Bounds on BeHe₂⁶⁺ (line, R = 0.6 bohr) carried over from other molecules

Two electrons move in the continuum around fixed nuclei: He(1), Be and He(2) lie on a line in that order, with spacing R, where R = 0.6. In atomic units Ĥ = h₁ + h₂ + 1/r₁₂, with h = −∇²/2 − 2/r_He(1) − 4/r_Be − 2/r_He(2). Energies omit the nuclear repulsion, 2·8/0.6 + 4/1.2 = 30. The point group is D∞h, of whose rotations about the z axis only multiples of 45° are used to sort the states. How well do certified results for other charges and sizes bound the energy E of its lowest singlet and triplet, with no new integral?

Bounds are rounded outwards (lower ones down, upper ones up), with L/κ and its weighted sum rounded down. Percentages come from the printed numbers.

Let another molecule have the certified lower bound L, and fit on some of these centres when enlarged κ times. Scaling gives κT − ΣZ/r + 1/r₁₂ ≥ L/κ with its charges Z, where T is the kinetic energy. Averaging over equivalent placings shares those charges out. From a library of solved molecules of comparable charge and size, a linear program picks some, with weights w that use no more repulsion than Ĥ has (Σw ≤ 1), and leave a share t = 1 − Σwκ ≥ 0 of T. If charges totalling z are still missing, they and tT are bounded like a hydrogenic atom, which costs z²/t for singlets and 5z²/(8t) for triplets. Then E is at least Σ wL/κ less that cost. Each row names a molecule, its charges and the centres that it is put on, and κ is the first two centres' distance here over that in the molecule (rounded up if irrational).

singlets of diatomics | L | κ | Z at He(1) | Z at Be | L/κ | w
LiHe³⁺ (3, 2) on Be, He(1) | −11.675 | 0.6/1 = 0.6 | 1 | 3 | −19.459 | 10/27
BBe⁷⁺ (5, 4) on Be, He(1) | −37.206 | 0.6/0.6 = 1 | 2 | 5 | −37.206 | 1/3
CBe⁸⁺ (6, 4) on Be, He(1) | −54.199 | 0.6/0.4 = 1.5 | 2 | 6 | −36.133 | 11/54
C₂¹⁰⁺ (6, 6) on He(1), He(2) | −50.861 | 1.2/0.8 = 1.5 | 6 | 0 | −33.908 | 5/54
weighted sum |  | 1 | 2 | 4 | −30.1091 | 1

No charge is missing, so E ≥ −30.1091.

singlets of up to three centres | L | κ | Z at He(1) | Z at Be | L/κ | w
LiH₂³⁺ (1, 3, 1) on He(1), Be, He(2) | −12.156 | 0.6/0.8 = 0.75 | 1 | 3 | −16.208 | 0.25
BHe₂⁷⁺ (2, 5, 2) on He(1), Be, He(2) | −37.866 | 0.6/0.5 = 1.2 | 2 | 5 | −31.555 | 4/9
Li₃⁷⁺ (3, 3, 3) on He(1), Be, He(2) | −22.936 | 0.6/0.8 = 0.75 | 3 | 3 | −30.582 | 7/36
BeLiHe⁷⁺ (3, 4, 2) on He(1), Be, He(2) | −33.486 | 0.6/0.5 = 1.2 | 2.5 | 4 | −27.905 | 1/9
weighted sum |  | 1 | 2 | 4 | −27.1235 | 1

No charge is missing, so E ≥ −27.1235. From above, the library's best singlet trial function for this shape, that of BHe₂⁷⁺ (2, 5, 2) on He(1), Be, He(2), with κ = 1.2, has T ≤ 23.448, 1/r₁₂ ≤ 2.920 and Σ1/r ≥ 4.061 at He(1)/He(2) and 9.597 at Be, so E ≤ 23.448/1.2² + (2.920 − 4·4.061 − 4·9.597)/1.2 ≤ −26.810.

triplets of diatomics | L | κ | Z at He(1) | Z at Be | L/κ | w
LiHe³⁺ (3, 2) on Be, He(1) | −9.863 | 0.6/1 = 0.6 | 1 | 3 | −16.439 | 10/27
BBe⁷⁺ (5, 4) on Be, He(1) | −32.201 | 0.6/0.6 = 1 | 2 | 5 | −32.201 | 1/3
CBe⁸⁺ (6, 4) on Be, He(1) | −43.030 | 0.6/0.4 = 1.5 | 2 | 6 | −28.687 | 11/54
C₂¹⁰⁺ (6, 6) on He(1), He(2) | −49.728 | 1.2/0.8 = 1.5 | 6 | 0 | −33.152 | 5/54
weighted sum |  | 1 | 2 | 4 | −25.7355 | 1

No charge is missing, so E ≥ −25.7355.

triplets of up to three centres | L | κ | Z at He(1) | Z at Be | L/κ | w
He₃⁴⁺ (2, 2, 2) on He(1), Be, He(2) | −11.138 | 0.6/0.8 = 0.75 | 2 | 2 | −14.851 | 2/9
LiHe₂⁵⁺ (2, 3, 2) on He(1), Be, He(2) | −13.432 | 0.6/1 = 0.6 | 2 | 3 | −22.387 | 1/6
BHe₂⁷⁺ (2, 5, 2) on He(1), Be, He(2) | −29.467 | 0.6/0.5 = 1.2 | 2 | 5 | −24.556 | 11/18
weighted sum |  | 1 | 2 | 4 | −22.0379 | 1

No charge is missing, so E ≥ −22.0379. From above, the library's best triplet trial function for this shape, that of BHe₂⁷⁺ (2, 5, 2) on He(1), Be, He(2), with κ = 1.2, has T ≤ 20.019, 1/r₁₂ ≤ 1.504 and Σ1/r ≥ 4.227 at He(1)/He(2) and 6.815 at Be, so E ≤ 20.019/1.2² + (1.504 − 4·4.227 − 4·6.815)/1.2 ≤ −21.651.

Solving this system directly shows the losses. In brackets is each bound's distance from the direct upper bound, relative to the ionization energy (the ion's ground energy, from a separate trial function, less this level's upper bound: −14.652 + 26.870 = 12.218 for ¹Σg⁺, −14.652 + 21.709 = 7.057 for ³Σu⁺):

spin | direct enclosure | direct, without electron repulsion | carried lower bounds | carried upper bound
singlet | [−26.87067067, −26.87066542] | −29.308 (20%) | −30.1091 (27%), −27.1235 (2.1%) | −26.810 (0.50%)
triplet | [−21.7091717, −21.7091559] | −22.992 (18%) | −25.7355 (57%), −22.0379 (4.7%) | −21.651 (0.82%)

The carried bounds alone put the triplet at least 4.7721 above the singlet.